Choosing moments to bound the energy of a C₁₁H₁₁ cation with one hexagon in the Hubbard model

The neutral parent is C₁₁H₁₁, with the SMILES [CH2]C(C=C)=Cc1ccccc1. Its 11 carbons, numbered in that order, have one π orbital each, and the 11 bonds are 1–2–3–4, 5–6–…–11, 2–5 and 6–11. The Hamiltonian is H = −t Σ hᵢⱼ + U Σ nᵢ↑nᵢ↓, where hᵢⱼ = Σσ (c†ᵢσ cⱼσ + h.c.) hops along a bond. Here t = 1 and U = 2, so energies are in units of t.

E₀ is the lowest energy of this finite lattice model with 10 π electrons. Which of 11 families of constraints raise a lower bound on it most cheaply?

Bounds are rounded outwards (lower ones down, upper ones up). Unless stated otherwise, gaps and percentages come from the printed numbers.

The Hückel levels are ±2.187, ±1.813, ±1.203, ±1, ±0.695 and 0, so 10 free electrons close a shell below a gap of 0.695, at a total of −13.80. With the interaction, the best determinant found, which breaks spin symmetry with |n↑ − n↓| up to 0.43, gives E₀ ≤ −9.195, and a Lanczos vector of spin 0 over 213,444 determinants gives E₀ ≤ −9.965. Their difference, 0.770, serves as the correlation energy.

A ground state makes the matrix ⟨A†B⟩ positive semidefinite for A, B in any list of operators, and has ⟨A†(Σnᵢ − 10)⟩ = 0, so the least ⟨H⟩ under these conditions is a lower bound. The first list has 1, cᵢσ, nᵢ, nᵢ↑nᵢ↓, cᵢ↑cᵢ↓, the spins Sᵢ and their adjoints. Averaging over spin rotations and the symmetry (7↔11, 8↔10) leaves 289 unknown moments, and the bound is −13.797, which up to rounding is no better than dropping the interaction. No state has the optimal moments found. They make atom 3 empty, single and double with probabilities p₀ = 0.000, p₁ = 1.000 and p₂ = 0.000, for which Cauchy–Schwarz limits √(⟨h₂₃⟩² + ⟨h₃₄⟩²) to √(8p₁)(√p₀ + √p₂) = 0.00, yet they have √(0.790² + 1.834²) = 2.00.

At atom 2 the equations of motion are
  [c₂↑, H] = −c₁↑ − c₃↑ − c₅↑ + 2n₂↓c₂↑,
  [n₂↓c₂↑, H] = 2n₂↓c₂↑ − (n₂↓c₁↑ − S⁻₂c₁↓ + c†₁↓c₂↑c₂↓) − (n₂↓c₃↑ − S⁻₂c₃↓ + c†₃↓c₂↑c₂↓) − (n₂↓c₅↑ − S⁻₂c₅↓ + c†₅↓c₂↑c₂↓).
They suggest some of these 11 candidates, each taken together with adjoints, spin-rotated images and i ↔ j:
- Hubbard operators: nᵢ↓cᵢ↑ on the 11 atoms
- singlet pairs: cᵢ↑cⱼ↓ − cᵢ↓cⱼ↑ on the 11 bonds
- triplet pairs: cᵢ↑cⱼ↑ on the 11 bonds
- spin-dressed electrons: Sᶻᵢcⱼ↑ + S⁻ᵢcⱼ↓ on the 11 bonds
- charge-dressed electrons: nᵢcⱼ↑ on the 11 bonds
- pair-dressed holes: c†ⱼ↓cᵢ↑cᵢ↓ on the 11 bonds
- spin twists: Sᵢ×Sⱼ on the 11 bonds
- distant charge dressings: nᵢcₖ↑ on the 13 pairs i, k two bonds apart
- distant pair dressings: c†ₖ↓cᵢ↑cᵢ↓ on the 13 pairs i, k two bonds apart
- three-site density matrices: ρ ⪰ 0 on the 13 connected triples
- stationarity conditions: ⟨[H, A†B]⟩ = 0, true of any eigenstate, for A and B of the form cᵢ↑ or nᵢ↓cᵢ↑

Each round tries every candidate left. The table gives the share of the remaining gap that it closes, and in brackets the moments that it adds. Of those that close at least 2% and a third of the round's largest share, the best per added moment is kept. A row ends when its family is kept. We stop after six rounds. Figures for sets whose bounds aren't printed use unrounded values.

candidate | round 1 | round 2 | round 3 | round 4 | round 5 | round 6
Hubbard operators | 86% (115)
singlet pairs | 36% (112) | 0% (96) | 0% (96) | 5% (68) | 4% (68) | 1% (68)
triplet pairs | 0% (34) | 0% (34) | 0% (34) | 0.3% (24) | 0.1% (24) | 0.1% (24)
spin-dressed electrons | 0% (273) | 57% (373)
charge-dressed electrons | 48% (273) | 22% (373) | 14% (569) | 15% (459) | 13% (459) | 32% (561)
pair-dressed holes | 51% (257) | 8% (365) | 8% (561) | 21% (459) | 19% (459)
spin twists | 0% (34) | 0% (34) | 0.3% (34) | 0% (24) | 0% (24) | 0% (24)
distant charge dressings | <0.1% (333) | 11% (432) | 7% (708) | 8% (636) | 9% (636) | 16% (843)
distant pair dressings | 1% (317) | 8% (441) | 9% (678) | 11% (624) | 11% (624) | 19% (837)
three-site density matrices | 74% (680) | 35% (628) | 24% (526)
stationarity conditions | 0% (150) | 0.3% (107) | 1% (107) | 8% (86)

round | added | moments | largest block | seconds for the kept set | E₀ ≥ | gap/correlation energy
1 | Hubbard operators | 404 | 18 | 0.2 | −10.487 | 68%
2 | spin-dressed electrons | 777 | 34 | 0.7 | −10.192 | 29%
3 | three-site density matrices | 1303 | 34 | 3.0 | −10.138 | 22%
4 | stationarity conditions | 1389 | 34 | 4.0 | −10.124 | 21%
5 | pair-dressed holes | 1848 | 50 | 6.7 | −10.094 | 17%
6 | charge-dressed electrons | 2409 | 66 | 16 | −10.053 | 11%

The spin-dressed electrons work together with the Hubbard operators: they raise the bound by under 0.001 in round 1, but by 0.295 in round 2. Once the Hubbard operators are in, the gain from three-site density matrices falls from 2.817 to 0.182. Leaving one family out of the final set multiplies its gap by 2.7 (Hubbard operators), 2.2 (spin-dressed electrons), 1.27 (three-site density matrices), 1.23 (stationarity conditions), 1.57 (pair-dressed holes) and 1.47 (charge-dressed electrons).

Here are some uncertified moments of the optima found, beside the symmetry-averaged trial state's. Spin correlations are left out where the energy needn't fix them yet.

moment | round 1 | round 2 | round 6 | trial state
⟨n₁⟩ | 0.894 | 0.843 | 0.818 | 0.806
⟨n₂⟩ | 0.905 | 0.904 | 0.909 | 0.918
⟨n₃⟩ | 0.913 | 0.968 | 0.985 | 0.989
⟨n₄⟩ | 0.909 | 0.943 | 0.962 | 0.968
⟨n₅⟩ | 0.862 | 0.782 | 0.741 | 0.721
⟨n₁↑n₁↓⟩ | 0.049 | 0.060 | 0.066 | 0.072
⟨n₂↑n₂↓⟩ | 0.141 | 0.144 | 0.155 | 0.159
⟨n₃↑n₃↓⟩ | 0.116 | 0.148 | 0.156 | 0.158
⟨n₄↑n₄↓⟩ | 0.082 | 0.110 | 0.125 | 0.130
⟨n₅↑n₅↓⟩ | 0.064 | 0.074 | 0.078 | 0.080
⟨h₁₂⟩ | 1.301 | 1.301 | 1.337 | 1.358
⟨h₂₃⟩ | 0.845 | 0.838 | 0.778 | 0.757
⟨h₂₅⟩ | 1.014 | 1.012 | 1.024 | 1.012
⟨h₃₄⟩ | 1.568 | 1.601 | 1.646 | 1.663
⟨h₅₆⟩ | 1.064 | 1.123 | 1.116 | 1.123
⟨S₁·S₂⟩ | – | −0.274 | −0.274 | −0.280
⟨S₂·S₃⟩ | – | −0.131 | −0.091 | −0.081
⟨S₂·S₅⟩ | – | −0.148 | −0.129 | −0.125
⟨S₃·S₄⟩ | – | −0.432 | −0.450 | −0.456

The mean occupations per one-electron orbital, each rounded on its own, are:

level | round 1 | round 2 | round 6 | trial state
−2.187 | 1.966 | 1.972 | 1.962 | 1.958
−1.813 | 1.949 | 1.957 | 1.949 | 1.946
−1.203 | 1.863 | 1.899 | 1.920 | 1.929
−1.000 | 1.786 | 1.872 | 1.907 | 1.930
−0.695 | 1.638 | 1.735 | 1.820 | 1.856
0.000 | 0.577 | 0.273 | 0.163 | 0.097
0.695 | 0.101 | 0.108 | 0.100 | 0.099
1.000 | 0.059 | 0.065 | 0.061 | 0.061
1.203 | 0.045 | 0.050 | 0.050 | 0.049
1.813 | 0.015 | 0.038 | 0.038 | 0.042
2.187 | 0.001 | 0.031 | 0.029 | 0.032

With the multipliers checked in interval arithmetic, the families kept give −10.053 ≤ E₀ ≤ −9.965. For other values of U, here is the bracket with the first list and Hubbard operators, and the share of it that one more family closes.

U | 1 | 4 | 8 | 16
E₀ ≤ | −11.681 | −7.569 | −5.280 | −3.791
E₀ ≥ | −11.843 | −8.726 | −6.961 | −5.658
singlet pairs | 0% | 0% | 0% | 0%
triplet pairs | 0% | 0% | 0% | 0%
spin-dressed electrons | 58% | 51% | 49% | 52%
charge-dressed electrons | 31% | 15% | 19% | 35%
pair-dressed holes | 13% | 4% | 3% | 2%
spin twists | 0% | 0% | 0% | 0%
distant charge dressings | 18% | 8% | 6% | 10%
distant pair dressings | 13% | 5% | 4% | 2%
three-site density matrices | 28% | 43% | 59% | 76%
stationarity conditions | 1% | 0.3% | 0.4% | 0.4%